The order of 3 forms of C₇H₆O, by two-sided energy bounds

A. o-Quinone methide, C₇H₆O, is the planar ring C(O)–C(CH₂)–CH–CH–CH–CH, numbered 1 to 6 in that order, with O7 on C1 and C8 on C2. The ring atoms lie on a circle in the yz plane, with z pointing from its centre to C1 and numbers increasing from +z towards +y, and outside bonds are radial (120° angles within substituents). It has C1–C2 = 1.51, C2–C3 = 1.46, C3–C4 = 1.36, C4–C5 = 1.45, C5–C6 = 1.36, C6–C1 = 1.47, C1–O7 = 1.23, C2–C8 = 1.35 and C–H = 1.09 Å. Its state is the lowest ¹A′ in Cs, from π₁² π₂² π₃² π₄².
B. p-Quinone methide, C₇H₆O, is the planar ring C(O)–CH–CH–C(CH₂)–CH–CH, numbered 1 to 6 in that order, with O7 on C1 and C8 on C4. The ring atoms lie on a circle in the yz plane, with z pointing from its centre to C1 and numbers increasing from +z towards +y, and outside bonds are radial (120° angles within substituents). Its bonds, and their symmetric copies, are C1–C2 = 1.48, C2–C3 = 1.36, C3–C4 = 1.46, C1–O7 = 1.23, C4–C8 = 1.36 and C–H = 1.09 Å. Its state is the lowest ¹A₁ in C₂v, from π₁² π₂² π₃² π₄².
C. Tropone, C₇H₆O, is the planar ring C(O)–CH–CH–CH–CH–CH–CH, numbered 1 to 7 in that order, with O8 on C1. The ring atoms lie on a circle in the yz plane, with z pointing from its centre to C1 and numbers increasing from +z towards +y, and outside bonds are radial. Its bonds, and their symmetric copies, are C1–C2 = 1.47, C2–C3 = 1.37, C3–C4 = 1.43, C4–C5 = 1.37, C1–O8 = 1.24 and C–H = 1.09 Å. Its state is the lowest ¹A₁ in C₂v, from π₁² π₂² π₃² π₄².

At each geometry Ĥ is the Coulomb Hamiltonian of 8 π electrons (48 more are frozen) in 8 orbitals: the highest occupied π orbitals of restricted Hartree–Fock in cc-pVDZ, and the virtual combinations that complete the STO-3G π space by largest overlap. Its rounded integrals define a finite-basis problem, not the continuum one. Bound the energy differences, in mEh, from k Lanczos steps on each Hartree–Fock (HF) determinant. Bounds are rounded outwards. Widths are taken from the printed bounds; other table entries, intermediate steps and diagnostics use unrounded values.

As exceptions, Ritz differences, bounds on differences and percentages based on them come from bounds that are already rounded. The percentage after “at least” is rounded down.

Count each spectrum from its own HF energy (−343.417 Eh for A), so that the first Lanczos element is a₁ = 0. Later diagonal elements are a_k, and off-diagonal ones b_k. β is the second level rounded down, proved by an untimed Cholesky factorization of the whole matrix with its lowest state lifted. Percentages are the largest uncertified weights of excitations.
form | HF energy | states | second level | β | largest part of b₁² | b₁ | a₂ | b₂
A | 0 | 1764 | 43% π₄ → π₅ | 148 | 6.7% π₃ π₄ → π₅ π₇ | 277.56 | 825.39 | 433.01
B | −3.55541 | 924 | 28% π₄² → π₅² | 178 | 7.8% π₃² → π₆² | 279.13 | 810.03 | 427.94
C | 5.50362 | 900 | 36% π₄ → π₆ | 149 | 6.4% π₁ π₂ → π₆ π₈ | 276.17 | 826.48 | 428.72

The lowest Ritz value U is an upper bound, and Temple's U − σ²/(β − U) a lower one. Lehmann's, the best from the same moments, is the lowest level after adding the diagonal element that makes β an eigenvalue. Take k = 2. For B, U = 810.03/2 − √(810.03²/4 + 279.13²) ≈ −86.87, with the residual σ = 427.94×86.87/√(279.13² + 86.87²) = 127.17, so Temple gives −86.87 − 127.17²/264.87 ≈ −148.0. Lehmann's extra element is 178 + 427.94²/(810.03 − 178 + 279.13²/178) = 349.2, which gives −136.8. For A, U = 825.39/2 − √(825.39²/4 + 277.56²) ≈ −84.65, with the residual σ = 433.01×84.65/√(277.56² + 84.65²) = 126.32, so Temple gives −84.65 − 126.32²/232.65 ≈ −153.3. Lehmann's extra element is 148 + 433.01²/(825.39 − 148 + 277.56²/148) = 304.5, which gives −141.2.

To enclose the difference between A and B (uncertified, 5.091), start from that of the HF energies, add a bound on the first one's correlation energy, and subtract the opposite bound on the second's. The correlation energies shown use Lehmann's bound:
k | ms | correlation, B | correlation, A | Ritz difference (no bound) | Temple | Lehmann | width/difference
1 | 6 | [−437.8, 0] | [−520.6, 0] | 3.6 | [−517.1, 441.4] | [−517.1, 441.4] | 190
2 | 9 | [−136.8, −86.8] | [−141.2, −84.6] | 5.8 | [−63.0, 67.0] | [−50.9, 55.8] | 21
3 | 11 | [−109.0, −99.2] | [−108.8, −97.0] | 5.76 | [−10.6, 19.1] | [−6.1, 15.6] | 4.3
4 | 14 | [−104.7, −101.8] | [−103.6, −99.9] | 5.46 | [−0.8, 10.2] | [1.7, 8.4] | 1.3
6 | 18 | [−103.40, −103.06] | [−101.91, −101.43] | 5.19 | [4.11, 5.92] | [4.70, 5.53] | 0.16
8 | 22 | [−103.302, −103.259] | [−101.772, −101.703] | 5.11 | [4.894, 5.235] | [5.042, 5.155] | 0.022
10 | 26 | [−103.290, −103.284] | [−101.756, −101.745] | 5.09 | [5.064, 5.110] | [5.083, 5.101] | 0.0035
12 | 30 | [−103.289, −103.287] | [−101.754, −101.751] | 5.09 | [5.086, 5.095] | [5.088, 5.094] | 0.0012

Against the uncertified −103.29 and −101.75, the printed upper bounds at k = 4 are off by 1.49 and 1.85, which cancel to 0.36 in their difference. In the enclosure they add, along with Lehmann's 1.41 and 1.85, to 6.6 before its own rounding. The first row to prove that A lies above B is k = 4. Correlation within this space raises the difference by at least 43%.

form | largest weights (uncertified) | correlation, k = 12 | above B | kJ/mol | CCSD(T), kJ/mol
A | 86% RHF and 1.7% π₃ π₄ → π₅ π₇ | [−101.754, −101.751] | [5.088, 5.094] | [13.35, 13.38] | 8.1
B | 86% RHF and 2.0% π₄² → π₅² | [−103.289, −103.287] | 0 | 0 | 0
C | 86% RHF and 1.6% π₄² → π₅² | [−100.503, −100.501] | [11.843, 11.848] | [31.09, 31.11] | 21.4

The last column, uncertified, correlates the valence electrons in all of cc-pVDZ. It puts A 39% below the middle of its interval, an effect of the small space that the bounds do not cover.